Two electrons in an elliptic quantum dot

Two electrons in a trap with frequencies 1 and 2.5 have the relative Hamiltonian H = p² + ¼[x² + 6.25y²] + λ/r on ℝ², in oscillator units, with λ = 20. E₁ ≤ E₂ ≤ … are its triplet levels that are odd in x and even in y.

Bounds, including ρ, are rounded outwards (lower ones down, upper ones up). Gaps come from the printed numbers.

At λ = 0, the levels (i + ½) + 2.5(j + ½), with i odd and j even, begin with 2.75 at (1, 0), 4.75 at (3, 0), 6.75 at (5, 0), 7.75 at (1, 2), 8.75 at (7, 0), 9.75 at (3, 2), 10.75 at (9, 0), 11.75 at (5, 2), 12.75 at (1, 4), 12.75 at (11, 0) and 13.75 at (7, 2). The tangent 20/r ≥ 30/3.5 − 10r²/3.5³ takes 0.9329 off each squared trap frequency, leaving modes 0.2590 and 2.3059. So E₁ ≥ 10.112 from 8.5714 + 1.5 × 0.2590 + 0.5 × 2.3059 and E₂ ≥ 10.630 from 8.5714 + 3.5 × 0.2590 + 0.5 × 2.3059.

Trial functions are rᵏ cos lθ exp(−0.4r²), with θ the angle from the x axis and |l| ≤ k ≤ D. H sends rᵏ to (l² − k²)rᵏ⁻² + λrᵏ⁻¹ + (1.6k + 1.6)rᵏ + (0.9225 − 1.3125 cos²θ)rᵏ⁺², and between l = 1, 3 and 5, cos²θ has diagonal 3/4, 1/2, 1/2 and couplings 1/4 and 1/4.

Levels rise with λ, and if Eₙ₊₁ ≥ ρ, a state with mean η < ρ and variance σ² proves Eₙ ≥ η − σ²/(ρ − η). So start from E₁₁ ≥ 13.75, and raise λ while the Ritz value of E₁₀ (D = 28) stays under that.
λ | Ritz values just below η | η − σ²/(ρ − η) | from here on
2 | 10.60, 11.56, 12.50, 13.50 | 13.65704 − (1.78×10⁻⁶)/(13.75 − 13.65704) | E₁₀ ≥ 13.657
2 | 9.62, 10.60, 11.56, 12.50 | 13.5034 − (5.4×10⁻⁵)/(13.657 − 13.5034) | E₉ ≥ 13.503
4.5 | 9.91, 10.65, 11.62, 12.53 | 13.4148 − (7.1×10⁻⁶)/(13.503 − 13.4148) | E₈ ≥ 13.414
6.5 | 9.63, 10.75, 11.43, 12.39 | 13.2709 − (1.2×10⁻⁵)/(13.414 − 13.2709) | E₇ ≥ 13.27
8.5 | 8.69, 10.42, 11.53, 12.19 | 13.1306 − (1.9×10⁻⁶)/(13.27 − 13.1306) | E₆ ≥ 13.13
11 | 7.91, 9.62, 11.34, 12.45 | 13.0805 − (3.1×10⁻⁶)/(13.13 − 13.0805) | E₅ ≥ 13.08
12.5 | 8.43, 10.14, 11.86 | 12.9679 − (2.1×10⁻⁷)/(13.08 − 12.9679) | E₄ ≥ 12.967
15.5 | 9.42, 11.14 | 12.8550 − (7.3×10⁻⁷)/(12.967 − 12.8550) | E₃ ≥ 12.854

At λ = 20, take ρ = 12.854. On the lowest two Ritz vectors, each negative eigenvalue μ of H − ρ against (H − ρ)² gives one of Lehmann's lower bounds ρ + 1/μ, from E₂ down. E₁'s gap is relative to its Coulomb shift 8.04.
D | functions | E₂ | E₁ | σ² for E₁ | gap | time
4 | 6 | [8.21, 16.31] | ≤ 11.893 | 5.7 | – | 7 ms
6 | 12 | [10.60, 13.93] | ≤ 11.116 | 2.2 | – | 10 ms
8 | 20 | [10.79, 13.03] | ≤ 10.870 | 0.76 | – | 10 ms
12 | 42 | [11.02, 12.55] | [10.66, 10.80] | 0.039 | 1.7% | 20 ms
16 | 72 | [12.445, 12.509] | [10.78776, 10.78820] | 0.00086 | 0.0055% | 40 ms
24 | 156 | [12.507818, 12.507840] | [10.788158230, 10.788158297] | 1.4×10⁻⁷ | 8.3×10⁻⁷% | 0.096 s
Neither 4.75 nor 10.630 could have served as Temple's ρ for E₁. E₁'s trial state has weights 0.5777, 0.3007, 0.0955, 0.0216, 0.0038, 0.0006 in l = 1, 3, 5, 7, 9, 11, and under 0.0001 in each other l.